How low can the energy of H₂S go?

18 nonrelativistic electrons move in the continuum among 3 fixed point nuclei: one of charge 16 and two of charge 1. All Coulomb terms are included. E is the infimum of the ground-state energy, in hartrees, over all positions of the nuclei at which balls around them don't overlap, of radius 1.4 bohr for S and 0.6 bohr for H. Bound it by hand.

Final and intermediate bounds are rounded outwards (lower ones down, upper ones up) unless marked ≈, with the constant K rounded down. Gaps come from the printed bounds.

1. The united atom. Drop every repulsion, and give a nucleus of charge Z the share Z/18 of the kinetic energy. The Hamiltonian becomes an average of bare atoms of charge 18, whose shells fill as 2, 8, 8:
E ≥ −162·(2 + 8/4 + 8/9) = −792.

2. The nearest nucleus. The potential is linear in each nuclear charge, so at worst each is 0 or 16. By Baxter's inequality the whole potential energy is at least −Σ 33/dᵢ, where dᵢ is electron i's distance from the nearest nucleus. The kinetic energy at density ρ is at least K∫ρ^(5/3) (Lieb–Thirring), with K = 2.23 (Frank, Hundertmark, Jex and Nam), and Kρ^(5/3) − Wρ ≥ −cW₊^(5/2) with c = 0.4(0.6/K)^(3/2). Here c ≤ 0.0559. For W = 33/d − 33/0.2, ∫W₊^(5/2) ≤ 3·(5π²/4)·33^(5/2)·√0.2 ≤ 103600, so
E ≥ −0.0559·103600 − 18·33/0.2 ≥ −8762.

3. Neutral balls. By Lieb and Oxford, Σ 1/rᵢⱼ averages at least the Hartree energy D less 1.68∫ρ^(4/3). Since 1.68ρ^(4/3) ≤ 0.2ρ^(5/3) + 0.84²ρ/0.2, that costs 0.84²·18/0.2 ≤ 63.51 and leaves K = 2.03, with c ≤ 0.0643. Replace D by its tangent at a set of spherical clouds, each of which screens one nucleus to W = Z(1 − r/R)²/r within a radius R that fits in its ball. By Newton's theorem the clouds' mutual energy cancels the nuclear repulsion. Each cloud's own energy is 2Z²/(3R), and ∫W^(5/2) = (2048π/693)Z^(5/2)√R.
S, with R = 0.68: 2·16²/(3·0.68) + 0.0643·(2048π/693)·16^(5/2)·√0.68 ≤ 755.1
H, with R = 0.6: 2·1²/(3·0.6) + 0.0643·(2048π/693)·1^(5/2)·√0.6 ≤ 1.574
So E ≥ −755.1 − 2·1.574 − 63.51 ≥ −822.

4. Separate atoms as the trial state. For this bound, take the filling 1s² 2p⁶ 2s² 3d⁶, which needn't be the atom's own. Average over determinants and drop exchange. By Newton's theorem each pair repels by at most ⟨1/r⟩ of its later member, so each subshell sees a point charge Z* and can be hydrogenic. Within a nodeless one there is a further factor 1 − C(4n, 2n)/16ⁿ, at most 5/8 for 1s, 0.73 for 2p and 0.78 for 3d. Some combination of hydrogenic 1s and 2s is orthogonal to the 1s already chosen, and serves as 2s with energy at most −Z*²/8.
S 1s²: Z* = 16 − 5/16 = 15.6875, energy −2·15.6875²/2 ≤ −246.0
S 2p⁶: Z* = 16 − 2 − 2.5·0.73 = 12.175, energy −6·12.175²/8 ≤ −111.1
S 2s²: Z* = 16 − 8 − 0.5 = 7.5, energy −2·7.5²/8 ≤ −14.0
S 3d⁶: Z* = 16 − 10 − 2.5·0.78 = 4.05, energy −6·4.05²/18 ≤ −5.4
A hydrogen atom has −1/2.
Adding the atoms, E ≤ −376.5 − 2·1/2 = −755/2 ≤ −377.

Result: −792 ≤ E ≤ −377. Relative to the trial state's total binding, 377, the gaps are 110% (united atom), 2224% (Baxter and Lieb–Thirring) and 118% (neutral balls). Step 1 isn't extensive: for 6 copies of H₂S the united atom gives −5832·(2 + 8/4 + 18/9 + 32/16 + 48/25) ≈ −57850, below step 2's −52572.